Choosing moments to bound the energy of an acyclic C₁₄H₁₆ non-Kekulé diradical in the Hubbard model

The molecule is C₁₄H₁₆, with the SMILES [CH2]C(=C)C(C=C)=C(C=CC=C)C([CH2])=C. Its 14 carbons, numbered in that order, have one π orbital each, and the 13 bonds are 1–2–3, 4–5–6, 7–8–9–10–11, 12–13, 2–4, 4–7, 7–12 and 12–14. The Hamiltonian is H = −t Σ hᵢⱼ + U Σ nᵢ↑nᵢ↓, where hᵢⱼ = Σσ (c†ᵢσ cⱼσ + h.c.) hops along a bond. Here t = 1 and U = 2, so energies are in units of t.

E₀ is the lowest energy of this finite lattice model with 14 π electrons. Which of nine families of constraints raise a lower bound on it most cheaply?

Bounds are rounded outwards (lower ones down, upper ones up). Unless stated otherwise, gaps and percentages come from the printed numbers.

The Hückel levels are ±2.279, ±1.755, ±1.559, ±1.190, ±0.888, ±0.304 and 0 (twice), so 14 free electrons leave an open shell, with two in the two orbitals at 0, at a total of −15.95. With the interaction, the best determinant found, which breaks spin symmetry with |n↑ − n↓| up to 0.72, gives E₀ ≤ −9.803, and a matrix-product state of bond dimension 200 gives E₀ ≤ −10.604. Their difference, 0.801, serves as the correlation energy.

A ground state makes the matrix ⟨A†B⟩ positive semidefinite for A, B in any list of operators, and has ⟨A†(Σnᵢ − 14)⟩ = 0, so the least ⟨H⟩ under these conditions is a lower bound. The first list has 1, cᵢσ, nᵢ, nᵢ↑nᵢ↓, cᵢ↑cᵢ↓, the spins Sᵢ and their adjoints. Averaging over spin rotations, particle–hole conjugation and the four permutations of the atoms that preserve H leaves 320 unknown moments, and the bound is −15.949, which up to rounding is no better than dropping the interaction. No state has the optimal moments found. They make atom 12 empty, single and double with probabilities p₀ = 0.000, p₁ = 1.000 and p₂ = 0.000, for which Cauchy–Schwarz limits √(⟨h₇,₁₂⟩² + ⟨h₁₂,₁₃⟩² + ⟨h₁₂,₁₄⟩²) to √(8p₁)(√p₀ + √p₂) = 0.00, yet they have √(0.744² + 1.306² + 1.306²) = 1.99.

At atom 2 the equations of motion are
  [c₂↑, H] = −c₁↑ − c₃↑ − c₄↑ + 2n₂↓c₂↑,
  [n₂↓c₂↑, H] = 2n₂↓c₂↑ − (n₂↓c₁↑ − S⁻₂c₁↓ + c†₁↓c₂↑c₂↓) − (n₂↓c₃↑ − S⁻₂c₃↓ + c†₃↓c₂↑c₂↓) − (n₂↓c₄↑ − S⁻₂c₄↓ + c†₄↓c₂↑c₂↓).
They suggest some of these nine candidates, each taken together with adjoints, spin-rotated images and i ↔ j:
- Hubbard operators: nᵢ↓cᵢ↑ on the 14 atoms
- bond hops: c†ᵢσ cⱼσ′ on the 13 bonds
- spin-dressed electrons: Sᶻᵢcⱼ↑ + S⁻ᵢcⱼ↓ on the 13 bonds
- charge-dressed electrons: nᵢcⱼ↑ on the 13 bonds
- spin-3/2 operators: S⁺ᵢcⱼ↓ on the 13 bonds
- distant pair dressings: c†ₖ↓cᵢ↑cᵢ↓ on the 16 pairs i, k two bonds apart
- two-site density matrices: ρ ⪰ 0 on the 13 bonds
- three-site density matrices: ρ ⪰ 0 on the 16 connected triples
- stationarity conditions: ⟨[H, A†B]⟩ = 0, true of any eigenstate, for A and B of the form cᵢ↑ or nᵢ↓cᵢ↑

Each round tries every candidate left. The table gives the share of the remaining gap that it closes, and in brackets the moments that it adds. Of those that close at least 2% and a third of the round's largest share, the best per added moment is kept. A row ends when its family is kept. We stop after six rounds. Figures for sets whose bounds aren't printed use unrounded values.

candidate | round 1 | round 2 | round 3 | round 4 | round 5 | round 6
Hubbard operators | 86% (98) | 77% (87)
bond hops | 81% (326) | 72% (326) | 15% (326) | 18% (312) | <0.1% (312) | 8% (258)
spin-dressed electrons | 0% (223) | 50% (212) | 59% (324)
charge-dressed electrons | 60% (223) | 38% (212) | 20% (324) | 14% (496) | 8% (496) | 15% (430)
spin-3/2 operators | 0% (137) | 10% (126) | 0.1% (126) | 23% (86)
distant pair dressings | 0% (307) | 6% (307) | 9% (437) | 4% (675) | 3% (675) | 9% (623)
two-site density matrices | 36% (11)
three-site density matrices | 71% (489) | 55% (478) | 38% (452) | 42% (386) | 24% (386)
stationarity conditions | 0% (132) | 0% (132) | 6% (94) | 4% (94) | 7% (94) | 8% (80)

round | added | moments | largest block | seconds for the kept set | E₀ ≥ | gap/correlation energy
1 | two-site density matrices | 331 | 13 | 0.3 | −14.015 | 426%
2 | Hubbard operators | 418 | 24 | 0.5 | −11.380 | 97%
3 | spin-dressed electrons | 742 | 46 | 0.9 | −10.920 | 39%
4 | spin-3/2 operators | 828 | 46 | 1.1 | −10.847 | 30%
5 | three-site density matrices | 1214 | 46 | 3.2 | −10.789 | 23%
6 | stationarity conditions | 1294 | 46 | 4.0 | −10.775 | 21%

The spin-dressed electrons work together with the two-site density matrices: they raise the bound by under 0.001 in round 1, but by 1.692 in round 2. Once the Hubbard operators are in, the gain from bond hops falls from 2.459 to 0.116. Leaving one family out of the final set multiplies its gap by 1.00 (two-site density matrices), 2.8 (Hubbard operators), 2.3 (spin-dressed electrons), 1.00 (spin-3/2 operators), 1.32 (three-site density matrices) and 1.08 (stationarity conditions).

Here are some uncertified moments of the optima found, beside the symmetry-averaged trial state's. Spin correlations are left out where the energy needn't fix them yet.

moment | round 1 | round 2 | round 6 | trial state
⟨n₁↑n₁↓⟩ | 0.054 | 0.073 | 0.098 | 0.104
⟨n₂↑n₂↓⟩ | 0.054 | 0.175 | 0.181 | 0.186
⟨n₄↑n₄↓⟩ | 0.049 | 0.142 | 0.167 | 0.184
⟨n₅↑n₅↓⟩ | 0.087 | 0.155 | 0.163 | 0.168
⟨n₆↑n₆↓⟩ | 0.087 | 0.109 | 0.132 | 0.141
⟨h₁₂⟩ | 1.245 | 1.207 | 1.176 | 1.189
⟨h₂₄⟩ | 0.908 | 0.800 | 0.801 | 0.768
⟨h₄₅⟩ | 1.146 | 0.984 | 0.888 | 0.866
⟨h₄₇⟩ | 1.118 | 1.053 | 1.167 | 1.227
⟨h₅₆⟩ | 1.515 | 1.513 | 1.569 | 1.598
⟨S₁·S₂⟩ | – | – | −0.259 | −0.256
⟨S₂·S₄⟩ | – | – | −0.111 | −0.090
⟨S₄·S₅⟩ | – | – | −0.142 | −0.117
⟨S₄·S₇⟩ | – | – | −0.233 | −0.237

The mean occupations per one-electron orbital, each rounded on its own, are:

level | round 1 | round 2 | round 6 | trial state
−2.279 | 1.995 | 1.977 | 1.964 | 1.962
−1.755 | 1.995 | 1.962 | 1.945 | 1.946
−1.559 | 1.982 | 1.952 | 1.935 | 1.937
−1.190 | 1.993 | 1.922 | 1.907 | 1.909
−0.888 | 1.976 | 1.871 | 1.877 | 1.891
−0.304 | 1.951 | 1.519 | 1.695 | 1.779
0.000 | 1.000 | 1.000 | 1.000 | 1.000
0.304 | 0.049 | 0.481 | 0.305 | 0.221
0.888 | 0.024 | 0.129 | 0.123 | 0.109
1.190 | 0.007 | 0.078 | 0.094 | 0.091
1.559 | 0.018 | 0.048 | 0.064 | 0.063
1.755 | 0.005 | 0.038 | 0.055 | 0.055
2.279 | 0.005 | 0.023 | 0.036 | 0.038

With the multipliers checked in interval arithmetic, the families kept give −10.775 ≤ E₀ ≤ −10.604. For other values of U, here is the bracket with the first list and Hubbard operators, and the share of it that one more family closes.

U | 1 | 4 | 8 | 16
E₀ ≤ | −12.990 | −7.302 | −4.194 | −2.187
E₀ ≥ | −13.352 | −8.595 | −5.535 | −3.094
bond hops | 1% | 14% | 11% | 6%
spin-dressed electrons | 61% | 57% | 58% | 60%
charge-dressed electrons | 16% | 19% | 20% | 17%
spin-3/2 operators | 0% | 0% | 0% | 0%
distant pair dressings | 16% | 3% | 1% | 0.1%
two-site density matrices | 0% | 0% | 0% | 0%
three-site density matrices | 43% | 38% | 41% | 44%
stationarity conditions | 0% | 0% | 0% | 0%